Anticommutation bounds for Ising bonds with mixed axes on a sawtooth chain of 4 triangles

With Pauli matrices X, Y, Z on 9 sites, H is the sum of
2XᵢXⱼ on i–j = 2–3, 3–4, 4–5, 5–6, 6–7, 7–8
ZᵢZⱼ on i–j = 1–2, 1–3, 3–5, 5–7, 7–9, 8–9
Bound its lowest eigenvalue E₀.

Bounds, including those on the stars' eigenvalues, are rounded outwards (lower ones down, upper ones up). Percentages come from the printed bounds.

The 12 terms alone give E₀ ≥ −6×2 − 6×1 = −18. If strings P anticommute in pairs, (Σ cP)² = Σ c². Split H into such groups, and add up their minima:
  2X₂X₃ + Z₁Z₂ ≥ −√5
  2X₃X₄ + Z₁Z₃ ≥ −√5
  2X₄X₅ + Z₅Z₇ ≥ −√5
  2X₅X₆ + Z₃Z₅ ≥ −√5
  2X₆X₇ + Z₇Z₉ ≥ −√5
  2X₇X₈ + Z₈Z₉ ≥ −√5
So E₀ ≥ −6×√5 ≥ −13.417.

Or split H into stars, each with half of each of one site's bonds. Their lowest eigenvalues are at least −1 for {1,9}, −1.119 for {2,8}, −2.237 for {3,5,7} and −2 for {4,6}, so E₀ ≥ −14.949.

From above, take a stabilizer state with X₂X₃ = X₃X₄ = X₄X₅ = X₅X₆ = X₆X₇ = X₇X₈ = −1. The other 6 terms average 0, as each anticommutes with one of these (Z₁Z₂ with X₂X₃, Z₁Z₃ with X₂X₃, Z₃Z₅ with X₂X₃, Z₅Z₇ with X₄X₅, Z₇Z₉ with X₆X₇, Z₈Z₉ with X₇X₈). So E₀ ≤ −6×2 = −12.

Diagonalization certifies −12.91302 ≤ E₀ ≤ −12.91301. Relative to that upper bound, the groups are 3.9% off, the stars 16% and the stabilizer state 7.1%. A moment bound minimizes ⟨H⟩ requiring only ⟨O†O⟩ ≥ 0, for O in the span of 1 and:
  the 27 single Paulis (30 moments after symmetry): no gain over −18
  the 12 terms, knowing only which anticommute (Lovász): E₀ ≥ −13.417, 3.9% off
  the terms, with their true products (35 moments): E₀ ≥ −13.417, 3.9% off
  + all strings on a site or bond (158 moments, 0.1 s): E₀ ≥ −12.936, 0.18% off
  + products of touching terms (206 moments, 0.1 s): E₀ ≥ −12.91352, 0.0039% off
  + products of any two terms (326 moments, 0.3 s): E₀ ≥ −12.91303, <0.001% off

Uncertified means of each type of term:
term | Lovász | last relaxation | a ground state
XX | −0.894 | −0.918 | −0.918
ZZ | −0.447 | −0.316 | −0.316